Lower bounds from smaller clusters, for charges (+2, +3, −2, −2) of masses (5, 1, 1, 1) in a plane

Four point charges move in a continuous plane, with H = Σ pᵢ²/2mᵢ + Σᵢ<ⱼ qᵢqⱼ/rᵢⱼ and ħ = 1. Particles 1 to 4 have charges +2, +3, −2, −2 and masses 5, 1, 1, 1. E is the bottom of the spectrum, at zero total momentum, with identical particles symmetric in space. Labels such as 13 name groups of particles. Bound E by splitting H.

Bounds are rounded outwards (lower ones down, upper ones up). Gaps, and percentages of them, come from the printed numbers.

If H is split into pieces, E is at least the sum of their ground energies. An attraction −g/r with kinetic energy νk²/2, where the momentum k is conjugate to the separation, has the ground energy −2g²/ν. An isolated pair has ν = 1/mᵢ + 1/mⱼ:
attracting pairs | g | ν | energy alone
13, 14 | 4 | 1.2 | −80/3
23, 24 | 6 | 2 | −36

Drop the repulsions (12, 34) and divide each particle's kinetic energy equally among its attractions. Rounded down, the pairs get ν₁₃ = ν₁₄ = 0.6; ν₂₃ = ν₂₄ = 1, so E ≥ −2[2 × 16/0.6 + 2 × 36/1] ≥ −250.67. Better, particle 1 gives 0.5 to 13 and 0.5 to 14; 2 gives 0.5 to 23 and 0.5 to 24; 3 gives 0.54 to 13 and 0.46 to 23; 4 gives 0.54 to 14 and 0.46 to 24. Then ν₁₃ = ν₁₄ = 0.64; ν₂₃ = ν₂₄ = 0.96, and E ≥ −2[2 × 16/0.64 + 2 × 36/0.96] = −250.00.

At zero total momentum p₁ can be eliminated, and any combination Σcₙpₙ with cⱼ − cᵢ = 1 (and c₁ = 0) is conjugate to the separation of i and j. A semidefinite program picks
k₁₃ = 0.42p₂ + p₃ + 0.23p₄, ν₁₃ = 0.84
k₁₄ = 0.42p₂ + 0.23p₃ + p₄, ν₁₄ = 0.84
k₂₃ = −0.56p₂ + 0.44p₃ − 0.15p₄, ν₂₃ = 1.44
k₂₄ = −0.56p₂ − 0.15p₃ + 0.44p₄, ν₂₄ = 1.44
To three decimals, Σνk² is 1.2p₂² + 1.196p₃² + 1.196p₄² + 0.4p₂·p₃ + 0.4p₂·p₄ + 0.393p₃·p₄, and twice the kinetic energy is 1.2p₂² + 1.2p₃² + 1.2p₄² + 0.4p₂·p₃ + 0.4p₂·p₄ + 0.4p₃·p₄. Unrounded, the latter minus the former is positive semidefinite. So E ≥ −2[2 × 16/0.84 + 2 × 36/1.44] ≥ −176.20.

A triple can also keep part of a repulsion. Each takes a positive part of the kinetic form, which fixes its three ν (rounded here, with their shares of the isolated values; the rest of each is spent in triples that lack that pair). Its energy is at least inf (hφ)/φ for its Hamiltonian h and any φ > 0 (Barta). Here log φ is a polynomial of 255 terms in compactified distances, and Bernstein expansions verify the infimum. With optimized shares:
134: potential −1.24/r₁₃ − 1.24/r₁₄ + 1.44/r₃₄, with ν₁₃ = 0.3155 (26%), ν₁₄ = 0.3155 (26%), ν₃₄ = 0.1032 (5.2%). Its pair 13 alone would have −9.747, and the triple is above −10.614.
234: potential −2.52/r₂₃ − 2.52/r₂₄ + 2.56/r₃₄, with ν₂₃ = 0.7921 (40%), ν₂₄ = 0.7921 (40%), ν₃₄ = 0.1465 (7.3%). Its pair 23 alone would have −16.03, and the triple is above −19.404.
123 (and likewise 124): potential −2.76/r₁₃ − 3.48/r₂₃ + 3/r₁₂, with ν₁₃ = 0.8146 (68%), ν₂₃ = 1.1167 (56%), ν₁₂ = 0.1714 (14%). Its pair 23 alone would have −21.69, and the triple is above −25.944, by a smaller φ of 107 terms.
So E ≥ −10.614 − 19.404 − 2 × 25.944 ≥ −81.91.

From above, 200 correlated Gaussians give E ≤ −69.19, in ball arithmetic. Relative to that energy:
pieces | E ≥ | gap | seconds
pairs, equal shares | −250.67 | 262% | –
pairs, tuned shares | −250.00 | 261% | –
pairs, mixed momenta | −176.20 | 155% | 0.03
triples | −81.91 | 18% | 220
Thus −81.91 ≤ E ≤ −69.19, from the row for triples. Triples close 88% of the gap that pairs leave.

The rest is uncertified. The triples' own trial energies add up to −80.11, so up to about 14% of their gap comes from bounding them, and the rest from the splitting. With the repulsions dropped, the best triples would give about −168. In the Gaussian state the repulsion is 31.1 (12) and 22.8 (34), or 50% of the pairs' gap of 107.01. Each triple's mean in that state exceeds its bound. The last column is the loss, relative to |E|, of the best splitting without that triple and its copies.
triple | mean | excess, over all copies | loss without it
134 | −8.049 | 2.565 | 2.0%
234 | −15.422 | 3.982 | 14%
123 (×2) | −22.861 | 6.166 | 70%

The relaxations' optimal ⟨1/r⟩, beside the Gaussian state's:
pairs | coupling | pairs' optimum | triples' optimum | Gaussians
12 | +6 | dropped | 4.9 | 5.18
13, 14 | −4 | 19.0 | 11 | 9.84
23, 24 | −6 | 16.7 | 9.9 | 9.46
34 | +4 | dropped | 4.4 | 5.70